A four-state model of the quadrupole moment Θ_xx of InH₃, bounded by hand

InH₃ is trigonal planar, in the yz plane with one bond along z. It has In–H = 1.74 Å. Take the Coulomb Hamiltonian Ĥ of 6 electrons (18 more are frozen) in 9 orbitals: 3a₁′² 3e′⁴ of Hartree–Fock (RHF) in def2-TZVP (whose core potential replaces a further 28 electrons, not counted in the labels), and the span of their 6 most occupied MP2 natural virtuals. A is the quadrupole moment Θ_xx, ½Σq(3x² − r²) over all charges q, about the centre of nuclear charge (in ea₀²).

Keep only the RHF determinant Φ and the normalized parts 3e′² → 4a₁′² of ĤΦ, 3a₁′ → 4a₁′ of AΦ and 3e′² → 4e′² of ĤΦ. In that order, rounding defines a finite model. With rows separated by semicolons, the energy above Φ's, in 0.01 Eh, is
H = [0, 9, 0, 10; 9, 106, −11, 11; 0, −11, 66, 0; 10, 11, 0, 125],
and A = 6.105 + 0.1B, with
B = [0, 0, 41, 0; 0, −21, 0, 0; 41, 0, 10, 0; 0, 0, 0, −18].
Enclose ⟨B⟩ in the lowest eigenvector ψ of H, whose eigenvalue is E₀. Bounds are rounded outwards.

The bounds on s² and 2sΔ, and the second proof's energy U, are rounded up before they are used. Widths and the percentage come from the printed numbers.

Without its first row and column, H has Gershgorin discs that start at 106 − 11 − 11 = 84, 66 − 11 = 55 and 125 − 11 = 114. By interlacing, its second eigenvalue is at least β = 55. The discs of B give −41 ≤ B ≤ 51. A trial vector with mean energy U and variance σ² is within an angle of ψ whose sine s obeys s² ≤ σ²/(σ² + (β − U)²). If B has mean b and variance Δ² in it, splitting ψ along and across it gives b − 2sΔ − s²(b + 41) ≤ ⟨B⟩ ≤ b + 2sΔ + s²(51 − b).

Φ itself has U = b = 0, σ² = 9² + 10² = 181 and Δ² = 41² = 1681. So s² ≤ 181/(181 + 55²) ≈ 0.0565, 2sΔ ≤ 19.5, and ⟨B⟩ lies in [−22, 23].

First-order perturbation theory gives (1, −9/106, 0/66, −10/125), and 20 times that rounds to v = (20, −2, 0, −2). Then v·v = 408, Hv = (−38, −54, 22, −72) and Bv = (0, 42, 820, 36), so U = −508/408 ≈ −1.2451, σ² = 10028/408 − U² ≈ 23.028, b = −156/408 ≈ −0.382 and Δ² = 675460/408 − b² ≈ 1655. So s² ≤ 23.028/(23.028 + 56.245²) ≈ 0.00723, 2sΔ ≤ 6.92, and ⟨B⟩ lies in [−8, 7].

Correcting each entry but the first by its residual over H_ii − U gives (20, −2 + 56.5/107.2, −22/67.2, −2 + 74.5/126.2), and 5 times that rounds to v = (100, −7, −2, −7). Then v·v = 10102, Hv = (−133, 103, −55, 48) and Bv = (−82, 147, 4080, 126), so U = −14247/10102 ≈ −1.41031, σ² = 33627/10102 − U² ≈ 1.3398, b = −18271/10102 ≈ −1.809 and Δ² = 16690609/10102 − b² ≈ 1649. So s² ≤ 1.3398/(1.3398 + 56.41²) ≈ 0.000421, 2sΔ ≤ 1.67, and ⟨B⟩ lies in [−3.5, −0.1].

A second proof needs no gap. If H + λB − L is positive, its mean in ψ gives λ⟨B⟩ ≥ L − E₀ ≥ L − U, with U = −1.41 from the last v. Each L is just under the lowest eigenvalue of H + λB, found numerically, at the best of 12 round λ of each sign. For λ = 0.02 and L = −1.458 that matrix is [1.458, 9, 0.82, 10; 9, 107.038, −11, 11; 0.82, −11, 67.658, 0; 10, 11, 0, 126.098]. Eliminating from the last row up, exactly but shown rounded, leaves [0.665, 8.1277, 0.82; 8.1277, 106.0784, −11; 0.82, −11, 67.658], then [0.655, 8.261; 8.261, 104.29], and finally 0.655 − 8.261²/104.29 ≈ 0.0007. All pivots are positive, so ⟨B⟩ ≥ (−1.458 + 1.41)/0.02 = −2.4.

For λ = −0.02 and L = −1.408 that matrix is [1.408, 9, −0.82, 10; 9, 107.828, −11, 11; −0.82, −11, 67.208, 0; 10, 11, 0, 126.768]. Eliminating from the last row up, exactly but shown rounded, leaves [0.6192, 8.1323, −0.82; 8.1323, 106.8735, −11; −0.82, −11, 67.208], then [0.6092, 7.9981; 7.9981, 105.0731], and finally 0.6092 − 7.9981²/105.0731 ≈ 0.0003. All pivots are positive, so ⟨B⟩ ≤ (−1.408 + 1.41)/(−0.02) = −0.1.

The second proof's interval is 1.5 times narrower than the first proof's best. Together they put ⟨B⟩ in [−2.4, −0.1], and this model's ⟨A⟩ in [5.865, 6.095] ea₀². Diagonalization (uncertified) gives E₀ = −1.422, a second eigenvalue of 63.1 against β = 55, and ⟨B⟩ = −1.244, of whose size the width is 185%. With all ¹A₁ states of these orbitals, ⟨A⟩ would be 6.00; the bounds cover neither the truncation nor the rounding.